A characteristic polynomial for the Bose–Hubbard model on an octahedron

The bonds ⟨ij⟩ are 1–2, 1–3, 1–4, 1–5, 2–3, 2–4, 2–6, 3–5, 3–6, 4–5, 4–6, 5–6. N bosons have H = −Σ t(bᵢ†bⱼ + bⱼ†bᵢ) + Σ U nᵢ(nᵢ − 1)/2. Enclose the lowest eigenvalue E₀ for
  (a) N = 2; t = 1; U = −1
  (b) N = 2; t = 1; U = 3
  (c) N = 2; t = 1; U = 1

Bounds are rounded outwards (lower ones down, upper ones up). Percentages come from the rounded numbers as printed.

(a) Use the symmetric wavefunction ψ of the N positions, labelled by the sites' occupations. A hop from a site with n bosons then carries a factor n. No off-diagonal element is positive, so by Perron–Frobenius some ground state is nonnegative and has every symmetry. Up to the site permutations (1 2 3 6 5 4), (1 6) and (1 2 6 5), the amplitudes (with their weights) are ψ₁ on 200000 (6), ψ₂ on 110000 (24), ψ₃ on 100001 (6). The weight w counts the configurations that share an amplitude, times N!/Π nᵢ!. H is symmetric for the squared norm Σ wψ², and ⟨H⟩ = Σ wψ(Hψ)/Σ wψ². On the amplitudes, H acts as
  (Hψ)₁ = −ψ₁ − 8ψ₂
  (Hψ)₂ = −2ψ₁ − 4ψ₂ − 2ψ₃
  (Hψ)₃ = −8ψ₂
The sums of the principal minors, size by size, are −1 − 4 = −5; −12 − 16 = −28; 16. So q(x) = det(x − H) = x³ + 5x² − 28x − 16.

Expand about a whole number just below the spectrum: q(−9 + u) = u³ − 22u² + 125u − 88. The roots u are real because H is Hermitian, and positive because the signs alternate. With cₖ the coefficient of uᵏ, Σ 1/u = −c₁/c₀ and Σ 1/u² = (c₁² − 2c₀c₂)/c₀², and each sum exceeds the term of the lowest root. Σ 1/u = 125/88 gives E₀ ≥ −8.2960 (Newton's step), and Σ 1/u² = (125² − 2·88·22)/88² gives E₀ ≥ −9 + 88/√11753 ≥ −8.1883. The quotient of the sums is a weighted mean of the roots, so E₀ ≤ −9 + 125·88/11753 ≤ −8.0640. The trial state ψ = (7, 6, 6) has Hψ = (−55, −50, −48) and ⟨H⟩ = (−2310 − 7200 − 1728)/(294 + 864 + 216) = −1873/229 ≤ −8.1790.

Hence −8.1883 ≤ E₀ ≤ −8.1790, a gap of 0.13% of the trial energy's depth below the best unsymmetrized configuration (at −1). Numerically (uncertified) E₀ ≈ −8.18284, so the lower bound has 59% of the slack.

(b) Now
  (Hψ)₁ = 3ψ₁ − 8ψ₂
  (Hψ)₂ = −2ψ₁ − 4ψ₂ − 2ψ₃
  (Hψ)₃ = −8ψ₂
The minors add to 3 − 4 = −1; −28 − 16 = −44; −48. So q(x) = x³ + x² − 44x + 48.

Now q(−8 + u) = u³ − 23u² + 132u − 48. Σ 1/u = 11/4 gives E₀ ≥ −7.6364, and Σ 1/u² = (132² − 2·48·23)/48² gives E₀ ≥ −8 + 48/√15216 ≥ −7.6109. Their quotient gives E₀ ≤ −8 + 132·48/15216 ≤ −7.5835. The trial state ψ = (3, 4, 4) has Hψ = (−23, −30, −32) and ⟨H⟩ = (−414 − 2880 − 768)/(54 + 384 + 96) = −677/89 ≤ −7.6067.

Hence −7.6109 ≤ E₀ ≤ −7.6067, a gap of 0.055% of the trial energy's depth below the best unsymmetrized configuration (at 0). Numerically E₀ ≈ −7.61036, so the upper bound has 87% of the slack.

(c) Now
  (Hψ)₁ = ψ₁ − 8ψ₂
  (Hψ)₂ = −2ψ₁ − 4ψ₂ − 2ψ₃
  (Hψ)₃ = −8ψ₂
The minors add to 1 − 4 = −3; −20 − 16 = −36; −16. So q(x) = x³ + 3x² − 36x + 16.

Now q(−8 + u) = u³ − 21u² + 108u − 16. Σ 1/u = 27/4 gives E₀ ≥ −7.8519, and Σ 1/u² = (108² − 2·16·21)/16² gives E₀ ≥ −8 + 16/√10992 ≥ −7.8474. Their quotient gives E₀ ≤ −8 + 108·16/10992 ≤ −7.8427. The trial state ψ = (5, 6, 6) has Hψ = (−43, −46, −48) and ⟨H⟩ = (−1290 − 6624 − 1728)/(150 + 864 + 216) = −1607/205 ≤ −7.8390.

Hence −7.8474 ≤ E₀ ≤ −7.8427, a gap of 0.060% of the upper bound's depth below the best unsymmetrized configuration (at 0). Numerically E₀ ≈ −7.84735, so the upper bound has 99% of the slack.